Weighted cluster bounds for the spinless t–V model on a chain with four-rings, pentagons and five sites per cell at n = 4/5

Spinless fermions move on an infinite one-dimensional lattice with sites A, B, C, D and E in each cell. Each cell's bonds, with the far end's cell offset in brackets, are of three types:
  α: A–B, A–E, B–D, D–E
  β: B–C, C–E(1)
  γ: B–B(1), E–E(1)
Coordination numbers are 2 for A, C and D, and 5 for B and E.

  H = Σ_bonds [−t T_ij + V n_i n_j],

with T_ij = c†_i c_j + h.c. and n_i = c†_i c_i. Here t = 1 and V = 0.5. There are n = 4/5 fermions per site, or 4 per cell, and e is the ground-state energy per site. How well do clusters of 2 to 14 sites bound e from below?

Bounds are rounded outwards (lower ones down, upper ones up), and a tiny safety margin can shift even round values. Unless stated otherwise, gaps and percentages come from the printed numbers.

Single bonds. Sharing each site's terms equally among its bonds writes H − μ Σ n_i, with μ = 5, as a sum of two-site operators h.
  α, 4 per cell (1 = A, 2 = B): h = −T_12 + 0.5 n_1 n_2 − 2.5 n_1 − n_2. With N = 0 to 2 fermions the lowest levels are 0, −3 and −3.
  β, 2 per cell (1 = B, 2 = C): h = −T_12 + 0.5 n_1 n_2 − n_1 − 2.5 n_2. The levels are 0, −3 and −3.
  γ, 2 per cell (1 = B, 2 = B): h = −T_12 + 0.5 n_1 n_2 − (n_1 + n_2). The levels are 0, −2 and −1.5.
A cell has ⟨Σ n_i⟩ = 4, so e ≥ [4 × (−3) + 2 × (−3) + 2 × (−2) + 5 × 4]/5 = −0.4000.

Upper bounds come from trial states. Uncorrelated sites, filled at random, have energy 0.512. A Hartree–Fock state with about equal densities on equivalent sites gives e ≤ −0.1068. Matrix-product states of bond dimension 16, 40 and 100 give e ≤ −0.1052, −0.1074 and −0.1079. A gap is the distance from a lower bound to −0.1079, relative to the energy 0.512 + 0.1079 = 0.6199 gained over the uncorrelated sites.

Anderson's clusters. Averaging a ground state over the lattice's symmetries keeps its energy and gives equivalent terms equal means. The equivalent sites are A ~ D and B ~ E. So if a cluster operator h has the same total coefficient, for each type of term, as one cell of H − μ Σ n_i, then 5e − 4μ = ⟨h⟩, which is at least the lowest level λ of h over all sectors of particle number. Each bound has its own best μ, and a cluster's means refer to a mixture of the lowest states of h with the right density. Several clusters (I, II, …) may share h, and then their λ add. In equal sharing, each of them counts once for every symmetric copy that it has per cell. The table gives the lower bound on e when each total is shared equally, and when the shares are optimized. Sites are named by position, so B1 is site B of cell 1.
row | sites | shape | bonds | largest sector | equal weights | optimized | gap | seconds
(a) | A0 B0 C0; B0 C0 B1 | path; path | 1α 1β; 1β 1γ | 3 | −0.3787 | −0.3521 | 39% | <0.1
(b) | A0 C0 E0 E1 | path | 1α 1β 1γ | 6 | −0.3833 | −0.3521 | 39% | <0.1
(c) | A0 B0 C0 B1 | star | 1α 1β 1γ | 6 | −0.5545 | −0.3521 | 39% | <0.1
(d) | A0 B0 C0 E0 E1 | 5-ring | 2α 2β 1γ | 10 | −0.2979 | −0.2578 | 24% | <0.1
(e) | A0 B0 C0 D0 E0 E1 | 4-ring, two 5-rings | 4α 2β 1γ | 20 | −0.2835 | −0.2528 | 23% | <0.1
(f) | B0 C0 A1 B1 C1 D1 E1 | 4-ring, two 5-rings, one dangling site | 4α 3β 1γ | 35 | −0.3127 | −0.2520 | 23% | 0.1
(g) | B0 A1 B1 C1 D1 E1 B2 | 4-ring, three dangling sites | 4α 1β 2γ | 35 | −0.4565 | −0.1976 | 14% | 0.1
(h) | B0 C0 A1 B1 C1 D1 E1 E2 | 4-ring, four 5-rings | 4α 4β 2γ | 70 | −0.3240 | −0.2470 | 22% | 0.1
(i) | B0 C0 A1 B1 C1 D1 E1 B2 | 4-ring, two 5-rings, two dangling sites | 4α 3β 2γ | 70 | −0.3613 | −0.1754 | 11% | 0.2
(j) | A0 B0 C0 D0 E0 A1 B1 D1 E1 | two 4-rings, four 5-rings | 8α 2β 2γ | 126 | −0.2630 | −0.2374 | 21% | 0.2
(k) | B0 C0 E0 A1 B1 C1 D1 E1 E2 | 4-ring, four 5-rings, one dangling site | 4α 4β 3γ | 126 | −0.3752 | −0.1679 | 9.7% | 0.4
(l) | A0 B0 C0 D0 E0 A1 B1 C1 D1 E1 | two 4-rings, four 5-rings, one dangling site | 8α 3β 2γ | 252 | −0.2595 | −0.2356 | 21% | 0.4
(m) | B0 C0 E0 A1 B1 C1 D1 E1 B2 E2 | 4-ring, four 5-rings, two dangling sites | 4α 4β 4γ | 252 | −0.3912 | −0.1657 | 9.3% | 0.4
(n) | B0 C0 A1 B1 C1 D1 E1 A2 B2 C2 D2 E2 | two 4-rings, six 5-rings, one dangling site | 8α 5β 3γ | 924 | −0.2147 | −0.1587 | 8.2% | 1
(o) | A0 B0 C0 D0 E0 A1 B1 C1 D1 E1 B2 E2 | two 4-rings, six 5-rings, one dangling site | 8α 4β 4γ | 924 | −0.2642 | −0.1531 | 7.3% | 2
(p) | A0 B0 C0 D0 E0 A1 B1 C1 D1 E1 A2 B2 D2 E2 | three 4-rings, eight 5-rings | 12α 4β 4γ | 3432 | −0.1799 | −0.1507 | 6.9% | 2
(q) | B0 C0 E0 A1 B1 C1 D1 E1 A2 B2 C2 D2 E2 E3 | two 4-rings, eight 5-rings, one dangling site | 8α 6β 5γ | 3432 | −0.2743 | −0.1398 | 5.1% | 3
With equal weights (b), (c), (f), (g), (h), (i), (k), (m), (o) and (q) each lose to some smaller cluster. Optimized, (i) with 8 sites beats every equal-weight row. At equal size, optimized (g) beats (f), (i) beats (h), (k) beats (j), (m) beats (l) and (q) beats (p) despite having fewer bonds.

Number the sites as listed, from 1. Row (a) has bonds α 12, β 23 in I and β 12, γ 13 in II. Its optimized weights, at μ = 5.76, round to
  h on I = −4 T_12 − 1.24 T_23 + 2 n_1 n_2 + 0.99 n_2 n_3 − 11.52 n_1 − 5.2 n_2 − 3.96 n_3.
  h on II = −0.76 T_12 − 2 T_13 + 0.01 n_1 n_2 + n_1 n_3 − 3.32 n_1 − 3 n_3 − 1.8 n_2.
With 0, 1, 2, … fermions the lowest levels are about 0.00, −13.49, −17.681, −17.690 on I; 0.00, −5.26, −7.116, −7.110 on II. The proved minima give e ≥ [−17.6901 − 7.1159 + 5.76 × 4]/5 = −0.3532. A separate certificate, not shown, has less rounded coefficients, and its own minima over all particle numbers give −0.3521.

Row (d) has bonds α 12 14, β 23 35, γ 45. Its optimized weights, at μ = 4.84, round to
  h = −1.96 T_12 − 2.04 T_14 − 0.99 T_23 − 1.01 T_35 − 2 T_45 + 0.88 n_1 n_2 + 1.12 n_1 n_4 + 0.47 n_2 n_3 + 0.53 n_3 n_5 + n_4 n_5 − 9.68 n_1 − 2.01 n_2 − 4.4 n_4 − 3.27 n_5 − 4.84 n_3.
The levels are about 0.00, −10.84, −16.47, −20.648, −20.650, −20.20. The proved minimum gives e ≥ [−20.6496 + 4.84 × 4]/5 ≥ −0.2580. A separate certificate with less rounded coefficients gives −0.2578.

Row (e) has bonds α 12 15 24 45, β 23 36, γ 56. Its optimized weights, at μ = 4.81, round to
  h = −1.91(T_12 + T_24)/2 − 2.09(T_15 + T_45)/2 − 0.98 T_23 − 1.02 T_36 − 2 T_56 + 0.86(n_1 n_2 + n_2 n_4)/2 + 1.14(n_1 n_5 + n_4 n_5)/2 + 0.47 n_2 n_3 + 0.53 n_3 n_6 + n_5 n_6 − 9.62(n_1 + n_4)/2 − 1.97 n_2 − 4.34 n_5 − 3.31 n_6 − 4.81 n_3.
The levels are about 0.00, −6.99, −12.07, −16.65, −20.504, −20.504, −20.05. The proved minimum gives e ≥ [−20.5043 + 4.81 × 4]/5 ≥ −0.2529. A separate certificate with less rounded coefficients gives −0.2528.

Row (k) has bonds α 45 48 57 78, β 12 28 56 69, γ 15 38 89. In its certificate, at μ = 3.27, h is the sum over rows of the coefficient times the average of the operators.
operators | equal share | mean at equal shares (uncertified) | optimized coefficient, rounded
T_ij on α bonds, total −4:
  T_45, T_57 | 1/2 | 0.41 | −1.45
  T_48, T_78 | 1/2 | 0.38 | −2.55
T_ij on β bonds, total −2:
  T_12 | 1/4 | 0.17 | −0.67
  T_28 | 1/4 | 0.34 | −1.12
  T_56 | 1/4 | 0.38 | −0.03
  T_69 | 1/4 | 0.17 | −0.18
T_ij on γ bonds, total −2:
  T_15 | 1/3 | 0.55 | −0.01
  T_38 | 1/3 | 0.38 | −0.97
  T_89 | 1/3 | 0.47 | −1.02
n_i n_j on α bonds, total 2:
  n_4 n_5, n_5 n_7 | 1/2 | 0.23 | 0.82
  n_4 n_8, n_7 n_8 | 1/2 | 0.22 | 1.18
n_i n_j on β bonds, total 1:
  n_1 n_2 | 1/4 | 0.77 | 0.24
  n_2 n_8 | 1/4 | 0.24 | 0.67
  n_5 n_6 | 1/4 | 0.25 | 0.09
  n_6 n_9 | 1/4 | 0.78 | 0
n_i n_j on γ bonds, total 1:
  n_1 n_5 | 1/3 | 0.19 | 0.01
  n_3 n_8 | 1/3 | 0.24 | 0.45
  n_8 n_9 | 1/3 | 0.19 | 0.54
n_i on B and E, total −6.54:
  n_1 | 1/5 | 0.84 | −0.44
  n_3 | 1/5 | 0.95 | −0.27
  n_5 | 1/5 | 0.31 | −1.33
  n_8 | 1/5 | 0.29 | −4.04
  n_9 | 1/5 | 0.87 | −0.46
n_i on C, total −3.27:
  n_2 | 1/2 | 0.92 | −2.9
  n_6 | 1/2 | 0.91 | −0.37
The terms that leave no choice add −6.54(n_4 + n_7)/2.
The levels are about 0.00, −6.06, −9.05, −11.97, −13.50, −13.915, −13.921, −13.920, −13.909, −12.35. The proved minimum gives e ≥ [−13.9214 + 3.27 × 4]/5 ≥ −0.1683. A separate certificate with less rounded coefficients gives −0.1679. Equal weights let ⟨n_3⟩ exceed ⟨n_8⟩ by 0.66, and the optimum brings both to about 0.63.

Reweighting (k) gains 0.2073, or 78% of its gap at equal weights. By the unrounded bounds of separate runs, reweighting only n_i gives 86% of that gain, only n_i n_j gives 81% and only T_ij gives 12%. Reweighting all but n_i gives 97%, all but n_i n_j gives 99% and all but T_ij gives 94%.

The gap 0.0600 of (k) splits among the terms of H by the difference of their uncertified means:
term | coefficient per site | mean in the bound | in the best trial state | part of the gap
T_ij on α bonds | −0.8 | 0.292 | 0.250 | 0.034
T_ij on β bonds | −0.4 | 0.259 | 0.253 | 0.002
T_ij on γ bonds | −0.4 | 0.559 | 0.490 | 0.028
n_i n_j on α bonds | 0.4 | 0.5491 | 0.5487 | −0.0002
n_i n_j on β bonds | 0.2 | 0.560 | 0.546 | −0.003
n_i n_j on γ bonds | 0.2 | 0.308 | 0.304 | −0.001

Result: −0.1398 ≤ e ≤ −0.1079, a gap of 5.1%. The lower bound comes from row (q), by a separate certificate that is not shown.